Moment hierarchy for the spin-1/2 XXZ model on the pendant-spin PtS net, J = (1, 1, 1), Δ = 1.5

Spins 1/2 with Pauli matrices X, Y, Z sit on the infinite PtS net with one extra site hanging from every site. Its 3D cell has eight sites (A1, A2, B1, B2, C1, C2, D1, D2), and B1(0,1,0) is B1 shifted by (0,1,0) cells. Each cell's twelve bonds form three symmetry classes:
class 1, J₁ = 1: A1–B1, A1–B1(0,1,0), A1–B2, A1–B2(0,1,0), A2–B1, A2–B1(1,0,0), A2–B2(0,0,−1), A2–B2(1,0,−1) (making a connected net)
class 2, J₂ = 1: A1–C2, A2–C1 (to the pendant sites, making dimers)
class 3, J₃ = 1: B1–D1, B2–D2 (to the pendant sites, making dimers)
H = Σ J (XᵢXⱼ + YᵢYⱼ + Δ ZᵢZⱼ) counts each bond once, with Δ = 1.5. Bound the ground-state energy per site, e.

Bounds and proved ranges are rounded outwards (lower ends down, upper ends up). Gaps and percentages come from the printed numbers.

Let t₁, t₂, t₃ be the means of ⟨XX + YY⟩ over each class and z₁, z₂, z₃ those of ⟨ZZ⟩ over each class. Then e = t₁ + 0.25 t₂ + 0.25 t₃ + 1.5 z₁ + 0.375 z₂ + 0.375 z₃. Averaged over spin rotations about z, a bond has ⟨XX⟩ = ⟨YY⟩ = t/2. One bond splits into blocks with ZZ = −1 and 1, with levels −3.5, 0.5, 1.5. Term by term, e ≥ −(3/2) × 3.5 = −5.2500.

Any state bounds e from above. These repeat a unit along the given cell vectors, perhaps with commuting or disjoint gates on top, so that interval arithmetic can evaluate them on the infinite lattice.
optimized unit | repeated by | e ≤
eight unentangled spins | (1,0,0) (0,1,0) (0,0,1) | −2.25 + 10⁻⁶
eight spins with 12 commuting gates exp(−iθSᶻSᶻ), one a bond, in local axes | (1,0,0) (0,1,0) (0,0,1) | −2.5617
one 16-site cluster | (1,1,0) (1,−1,0) (0,0,1) | −2.5075
one 16-site cluster joined by two 4-site gates | (1,1,0) (1,−1,0) (0,0,1) | −2.5739

The matrix ⟨P†Q⟩ over any list of operators is positive semidefinite in every state. A ground state averaged over symmetries keeps its energy, so entries can be equated under translations and 16 point operations, and many vanish or coincide by spin symmetries and time reversal. Optimizing over the remaining entries, or moments, is a semidefinite program, whose dual certificate is verified in interval arithmetic. Lists are centred on A1, B1, C1 and D1, with 1 included, and reach is the sum of an operator's sites' distances from the centre, in bonds. For example, with A1, B1, C2, B2 as sites 0 to 3, the matrix's real part includes
P \ Q | X₀ | X₁ | X₂ | iZ₀Y₂ | iZ₀Y₃
X₀ | 1 | (1/2)t₁ | (1/2)t₂ | (1/2)t₂ | (1/2)t₁
X₁ | (1/2)t₁ | 1 | ⟨X₁X₂⟩ | 0 | 0
X₂ | (1/2)t₂ | ⟨X₁X₂⟩ | 1 | −z₂ | 0
iZ₀Y₂ | (1/2)t₂ | 0 | −z₂ | 1 | ⟨X₁X₂⟩
iZ₀Y₃ | (1/2)t₁ | 0 | 0 | ⟨X₁X₂⟩ | 1

rung | operators added (how many at each centre) | moments | e ≥ | relative gap to −2.5739 | seconds
1 | X, Y, Z to reach 1 (18+18+6+6); H's own bond strings to reach 1 (15+15+3+3) | 20 | −2.8630 | 11% | <0.1
2 | X, Y, Z to reach 2 (60+60+18+18); H's own bond strings to reach 3 (63+63+15+15) | 299 | −2.8630 | 11% | 0.1
3 | other Pauli strings on bonds to reach 1 (30+30+6+6) | 299 | −2.6823 | 4.2% | 0.1
4 | products of spins two steps apart to reach 2 (216+216+36+36) | 1156 | −2.6293 | 2.2% | 1
5 | three-spin products to reach 2 (270+270+0+0) | 1156 | −2.6126 | 1.5% | 2
6 | H's own bond strings to reach 5 (177+177+63+63); other Pauli strings on bonds to reach 3 (126+126+30+30); three-spin products to reach 4 (756+756+108+108) | 4229 | −2.5906 | 0.65% | 40
Three-spin products live on connected triples.

Starting from rung 5's −2.6126, each group of operators is either dropped or extended by one shell, and the extensions' gains were used to choose rung 6:
operators | e ≥ if dropped | next reach (how many) | moments | e ≥ if extended
X, Y, Z | −2.6126 | 3 (162+162+60+60) | 2263 | −2.6044
H's own bond strings | −2.6183 | 5 (177+177+63+63) | 2697 | −2.6038
other Pauli strings on bonds | −2.6126 | 3 (126+126+30+30) | 1786 | −2.6011
products of spins two steps apart | −2.6459 | not run | – | –
three-spin products | −2.6293 | 3 (702+702+108+108) | 1786 | −2.5913
Dropping products of spins two steps apart costs most, 0.0333 or 86% of that rung's gap. Of the extensions that were run, that of three-spin products gains most, 0.0213 or 55% of that rung's gap. Adding other Pauli strings on bonds gained 0.1807 at first, but none of that is lost by dropping them now.

Rung 6 raises the −5.2500 found by hand to −2.5906, with a separate certificate that isn't printed. So −2.5906 ≤ e ≤ −2.5739, which is 0.3239 to 0.3406 below the unentangled state's −2.25. Quantum Monte Carlo on 1152 sites at temperature 1/10 gives an uncertified −2.5778 ± 0.0006, 77% of the way from the lower bound to the upper. Minimizing and maximizing a mean under rung 5 and e ≤ −2.5739 bounds it too.
symmetry-averaged mean | rung 6, uncertified | best trial state | proved range
t₁ | −0.344 | −0.305 | −0.576 to −0.198
t₂ | −0.724 | −0.648 | −1.192 to −0.350
t₃ | −0.724 | −0.648 | not run
z₁ | −0.791 | −0.823 | not run
z₂ | −0.930 | −0.948 | not run
z₃ | −0.930 | −0.948 | −0.979 to −0.755
XX on A1–D1 (2 steps) | 0.049 | not run | −0.014 to 0.173
XX on A1–A1(0,1,0) (2 steps) | 0.043 | not run | −0.060 to 0.193
XX on A1–B1(1,0,0) (3 steps) | −0.033 | not run | −0.342 to 0.276
XX on A1–C2(0,1,0) (3 steps) | −0.038 | not run | not run
XX on A1–A1(1,0,0) (4 steps) | 0.084 | not run | not run

At other values of Δ, rung 5 and a state with commuting gates, its repeating unit and angles chosen afresh for each row, give these bounds, beside some of the rung's uncertified means:
Δ | e ≥ | e ≤ | relative gap | z₁ | z₂ | z₃ | XX on A1–D1
0 | −1.6871 | −1.6205 | 4.1% | −0.13 | −0.31 | −0.31 | 0.49
0.5 | −1.8579 | −1.7590 | 5.6% | −0.18 | −0.43 | −0.43 | 0.44
1 | −2.1011 | −1.9349 | 8.6% | −0.37 | −0.65 | −0.65 | 0.29
2 | −3.2630 | −3.2405 | 0.69% | −0.88 | −0.96 | −0.96 | 0.03
2.5 | −3.9571 | −3.9450 | 0.31% | −0.92 | −0.98 | −0.98 | 0.01
3.5 | −5.3958 | −5.3910 | 0.089% | −0.96 | −0.99 | −0.99 | 0.01